Envelope bounds from Coulomb and oscillator tangents

(a) A particle in four dimensions has H = −∇² + V with V = 8r + 2√(r² + 4) (ħ²/2m = 1). E(n, ℓ) is the level with n radial nodes and angular momentum ℓ. Enclose E(0, 2), E(0, 4) and E(1, 5).
(b) As in (a), with V = 8r + 4√(r² + 4).
(c) As in (a), with V = 8r + 8√(r² + 4).

Bounds are rounded outwards (lower ones down, upper ones up). Percentage gaps come from the rounded numbers as printed.

(a) Here V′ = 8 + 2r/√(r² + 4), and
  (r²V′)′ = 16r + 4r²(r² + 6)/(r² + 4)^(3/2) ≥ 0
  (V′/r)′ = −8/r² − 2r/(r² + 4)^(3/2) ≤ 0
So V is convex in −1/r and concave in r². It lies above each tangent A − Z/r, with levels A − Z²/(2n + 2ℓ + 3)², and below each tangent B + ω²r², with levels B + ω(4n + 2ℓ + 4).

E(0, 2). The best Coulomb contact solves r³V′ = 49/2, near r = 1.39. At r = 4/3, Z = r²V′ = 128/9 + 64√13/117 and A = V + rV′ = 64/3 + 68√13/39, so E ≥ 64/3 + 68√13/39 − (128/63 + 64√13/819)² > 22.26. For the oscillator r³V′ = 32 near 1.51. At r = 3/2, ω² = V′/(2r) = 46/15 and B = V − rV′/2 = 101/10, so E ≤ 101/10 + 8√(46/15) < 24.11.

E(0, 4). The best Coulomb contact solves r³V′ = 121/2, near r = 1.86. At r = 9/5, Z = r²V′ = 648/25 + 1458√181/4525 and A = V + rV′ = 144/5 + 524√181/905, so E ≥ 144/5 + 524√181/905 − (648/275 + 1458√181/49775)² > 29.02. For the oscillator r³V′ = 72 near 1.97. At r = 2, ω² = V′/(2r) = 2 + √2/4 and B = V − rV′/2 = 8 + 3√2, so E ≤ 8 + 3√2 + 12√(2 + √2/4) < 30.66.

E(1, 5). The best Coulomb contact solves r³V′ = 225/2, near r = 2.28. At r = 7/3, Z = r²V′ = 392/9 + 686√85/765 and A = V + rV′ = 112/3 + 268√85/255, so E ≥ 112/3 + 268√85/255 − (392/135 + 686√85/11475)² > 35.08. For the oscillator r³V′ = 162 near 2.57. At r = 5/2, ω² = V′/(2r) = 8/5 + 2√41/41 and B = V − rV′/2 = 10 + 57√41/82, so E ≤ 10 + 57√41/82 + 18√(8/5 + 2√41/41) < 39.35.

The bounds, and their gap as a share of the state's kinetic energy, are
level | lower | upper | numerical (uncertified) | kinetic energy (uncertified) | gap
E(0, 2) | 22.26 | 24.11 | 23.693 | 6.83 | 27%
E(0, 4) | 29.02 | 30.66 | 30.276 | 9.13 | 18%
E(1, 5) | 35.08 | 39.35 | 38.373 | 11.9 | 36%

(b) Here V′ = 8 + 4r/√(r² + 4), and
  (r²V′)′ = 16r + 8r²(r² + 6)/(r² + 4)^(3/2) ≥ 0
  (V′/r)′ = −8/r² − 4r/(r² + 4)^(3/2) ≤ 0
So V is convex in −1/r and concave in r².

E(0, 2). The best Coulomb contact solves r³V′ = 49/2, near r = 1.34. At r = 4/3, Z = r²V′ = 128/9 + 128√13/117 and A = V + rV′ = 64/3 + 136√13/39, so E ≥ 64/3 + 136√13/39 − (128/63 + 128√13/819)² > 27.17. For the oscillator r³V′ = 32 near 1.46. At r = 3/2, ω² = V′/(2r) = 52/15 and B = V − rV′/2 = 71/5, so E ≤ 71/5 + 8√(52/15) = 71/5 + 16√195/15 < 29.10.

E(0, 4). The best Coulomb contact solves r³V′ = 121/2, near r = 1.78. At r = 7/4, Z = r²V′ = 49/2 + 343√113/452 and A = V + rV′ = 28 + 162√113/113, so E ≥ 28 + 162√113/113 − (49/22 + 343√113/4972)² > 34.47. For the oscillator r³V′ = 72 near 1.89. At r = 9/5, ω² = V′/(2r) = 20/9 + 10√181/181 and B = V − rV′/2 = 36/5 + 562√181/905, so E ≤ 36/5 + 562√181/905 + 12√(20/9 + 10√181/181) < 36.22.

E(1, 5). The best Coulomb contact solves r³V′ = 225/2, near r = 2.17. At r = 9/4, Z = r²V′ = 81/2 + 729√145/580 and A = V + rV′ = 36 + 226√145/145, so E ≥ 36 + 226√145/145 − (27/10 + 243√145/2900)² > 41.01. For the oscillator r³V′ = 162 near 2.44. At r = 5/2, ω² = V′/(2r) = 8/5 + 4√41/41 and B = V − rV′/2 = 10 + 57√41/41, so E ≤ 10 + 57√41/41 + 18√(8/5 + 4√41/41) < 45.75.

The bounds, and their gap as a share of the state's kinetic energy, are
level | lower | upper | numerical (uncertified) | kinetic energy (uncertified) | gap
E(0, 2) | 27.17 | 29.10 | 28.675 | 7.39 | 26%
E(0, 4) | 34.47 | 36.22 | 35.824 | 9.98 | 18%
E(1, 5) | 41.01 | 45.75 | 44.749 | 13.2 | 36%

(c) Here V′ = 8 + 8r/√(r² + 4), and
  (r²V′)′ = 16r + 16r²(r² + 6)/(r² + 4)^(3/2) ≥ 0
  (V′/r)′ = −8/r² − 8r/(r² + 4)^(3/2) ≤ 0
So V is convex in −1/r and concave in r².

E(0, 2). The best Coulomb contact solves r³V′ = 49/2, near r = 1.26. At r = 5/4, Z = r²V′ = 25/2 + 125√89/178 and A = V + rV′ = 20 + 228√89/89, so E ≥ 20 + 228√89/89 − (25/14 + 125√89/1246)² > 36.70. For the oscillator r³V′ = 32 near 1.37. At r = 4/3, ω² = V′/(2r) = 3 + 6√13/13 and B = V − rV′/2 = 16/3 + 176√13/39, so E ≤ 16/3 + 176√13/39 + 8√(3 + 6√13/13) < 38.89.

E(0, 4). The best Coulomb contact solves r³V′ = 121/2, near r = 1.66. At r = 5/3, Z = r²V′ = 200/9 + 1000√61/549 and A = V + rV′ = 80/3 + 688√61/183, so E ≥ 80/3 + 688√61/183 − (200/99 + 1000√61/6039)² > 45.05. For the oscillator r³V′ = 72 near 1.76. At r = 5/3, ω² = V′/(2r) = 12/5 + 12√61/61 and B = V − rV′/2 = 20/3 + 388√61/183, so E ≤ 20/3 + 388√61/183 + 12√(12/5 + 12√61/61) < 47.04.

E(1, 5). The best Coulomb contact solves r³V′ = 225/2, near r = 2.02. At r = 2, Z = r²V′ = 32 + 16√2 and A = V + rV′ = 32 + 24√2, so E ≥ 32 + 24√2 − (32/15 + 16√2/15)² > 52.67. For the oscillator r³V′ = 162 near 2.26. At r = 7/3, ω² = V′/(2r) = 12/7 + 12√85/85 and B = V − rV′/2 = 28/3 + 484√85/255, so E ≤ 28/3 + 484√85/255 + 18√(12/7 + 12√85/85) < 58.10.

The bounds, and their gap as a share of the state's kinetic energy, are
level | lower | upper | numerical (uncertified) | kinetic energy (uncertified) | gap
E(0, 2) | 36.70 | 38.89 | 38.464 | 8.39 | 26%
E(0, 4) | 45.05 | 47.04 | 46.625 | 11.5 | 17%
E(1, 5) | 52.67 | 58.10 | 57.034 | 15.4 | 35%